Five s and d bosons between the U(5), O(6) and SU(3) limits: the lowest L = 0 level

In the interacting boson model of a nucleus, five bosons occupy one s and five d states. With n_d the number of d bosons, d̃_m = (−1)^m d_(−m) and T_k = [d† × d̃] coupled to rank k,
H = 4 n_d − Q·Q + 5 T₄·T₄, Q = d†s + s†d̃ − 0.4 (√7/2) T₂,
in units of the quadrupole strength. Bound E, the lowest energy with angular momentum L = 0.

After allowing for any numerical error, bounds are rounded outwards (lower ones down, upper ones up), and gaps come from the printed numbers. In the pair matrices, diagonal elements are rounded down, and the others away from zero.

Q = 0.6 Q′ + 0.4 Q″ mixes generators of O(6) and SU(3), so Q·Q = 0.6 Q′·Q′ + 0.4 Q″·Q″ − 0.42 T₂·T₂. In the labels σ of O(6) and τ of O(5), Q′·Q′ = σ(σ + 4) − τ(τ + 3), while Q″·Q″ = C/2 − 3L(L + 1)/8 with the SU(3) Casimir C = λ² + μ² + λμ + 3λ + 3μ, and T₂·T₂ = [4n_d(n_d + 5) − 4τ(τ + 3) + L(L + 1)]/14. Also T₄·T₄ = 18n_d(n_d + 5)/35 − [3τ(τ + 3) + L(L + 1)]/14. So at L = 0, H = f − 0.6 σ(σ + 4) − 0.2 C, with f = (611/35) n_d + (471/175) n_d² − (207/350) τ(τ + 3), and E is at least the sum of the parts' minima. This L allows τ = 0, 3 with n_d = τ, τ + 2, …, and f is least at n_d = 0, τ = 0. With σ ≤ 5 and C ≤ 10·13 (at λ = 10, μ = 0), E ≥ 0 − 27 − 26 ≥ −53.00. The first two parts both conserve τ, and together are tridiagonal in n_d, since σ(σ + 4) = 5·9 − P†P with P = d̃·d̃ − s². At τ = 0 the diagonal is (−15, 28.28, 17971/175) and the off-diagonal −0.6·(√200, √168), with no eigenvalue below −16.63. Next, τ = 3 has none below 39.97. So E ≥ −16.63 − 26 ≥ −42.63.

H is also a sum over 10 pairs, once one-body terms are shared among 4 partners. On the pair states (s², d²) of spin 0, (sd, d²) of spin 2 and d² of spin 4, the pair Hamiltonian, rounded so that its lowest eigenvalues can only fall, is [−2.5, −4.4722; −4.4722, 23.3], [−0.32, 1.4967; 1.4967, 11.1228] and 5.8428, with lowest eigenvalues ≥ −3.2533, −0.5126 and 5.8428. So E ≥ 10·(−3.2533) ≥ −32.54. Fixing ⟨L·L⟩ = 0 gives −30.94. That optimum is no state, since its unrounded moments give ⟨T₃·T₃⟩ ≈ −0.23.

Squares of one-body operators can't be negative, so they can be subtracted from H first, as can any multiple of L·L, which vanishes in this sector. The best choice, rounded, is O₁†·O₁ + 0.7521 L·L, with O₁ = −0.192 d†s + 1.035 s†d̃ + 0.107 (√7/2) T₂. The pair matrices become [−2.5922, −3.5835; −3.5835, 29.4831], [−2.8752, 1.328; 1.328, 12.8421] and −2.9874, with lowest eigenvalues ≥ −2.9877, −2.9867 and −2.9874. So E ≥ 10·(−2.9877) ≥ −29.88. Unrounded, the bound is −29.88. Reoptimized, it falls to −30.04 without the squares of rank 2, while any other one kind can be left out to these digits.

The lowest L = 0 states of the three symmetry limits, and diagonalization (30 states), give upper bounds. The relaxations' moments are uncertified.
source | bound on E | ⟨n_d⟩ | ⟨n_d²⟩ | ⟨Q·Q⟩ | ⟨T₄·T₄⟩
U(5) vibrator | ≤ −24.99 | 0 | 0 | 25.00 | 0
O(6) γ-soft rotor | ≤ −6.77 | 1.67 | 4.33 | 46.01 | 6.51
SU(3) rotor | ≤ 25.16 | 2.96 | 10.16 | 45.47 | 11.76
diagonalization | ≤ −29.82 | 0.22 | 0.45 | 34.61 | 0.78
with squares (30 ms) | ≥ −29.88 | 0.22 | 0.47 | 34.79 | 0.81
pairs and L·L (20 ms) | ≥ −30.94 | 0.16 | 0.78 | 36.04 | 0.90
So −29.88 ≤ E ≤ −29.82. Relative to the quadrupole energy 34.61, the gaps are 67% for the separate Casimirs, 37% for the tridiagonal bound, 3.2% for pairs with ⟨L·L⟩ fixed and 0.17% with squares.

Two lower bounds and the upper bound, for even L up to 8:
L | tridiagonal | with squares | E ≤
0 | −42.63 | −29.88 | −29.82
2 | −30.10 | −25.36 | −19.78
4 | −13.70 | −14.68 | −5.96
6 | 6.53 | 3.18 | 11.70
8 | 30.57 | 27.55 | 33.17
E(2) − E(0) lies between 4.46 and 10.10, and the ratio [E(4) − E(0)]/[E(2) − E(0)] between 1.60 and 5.35.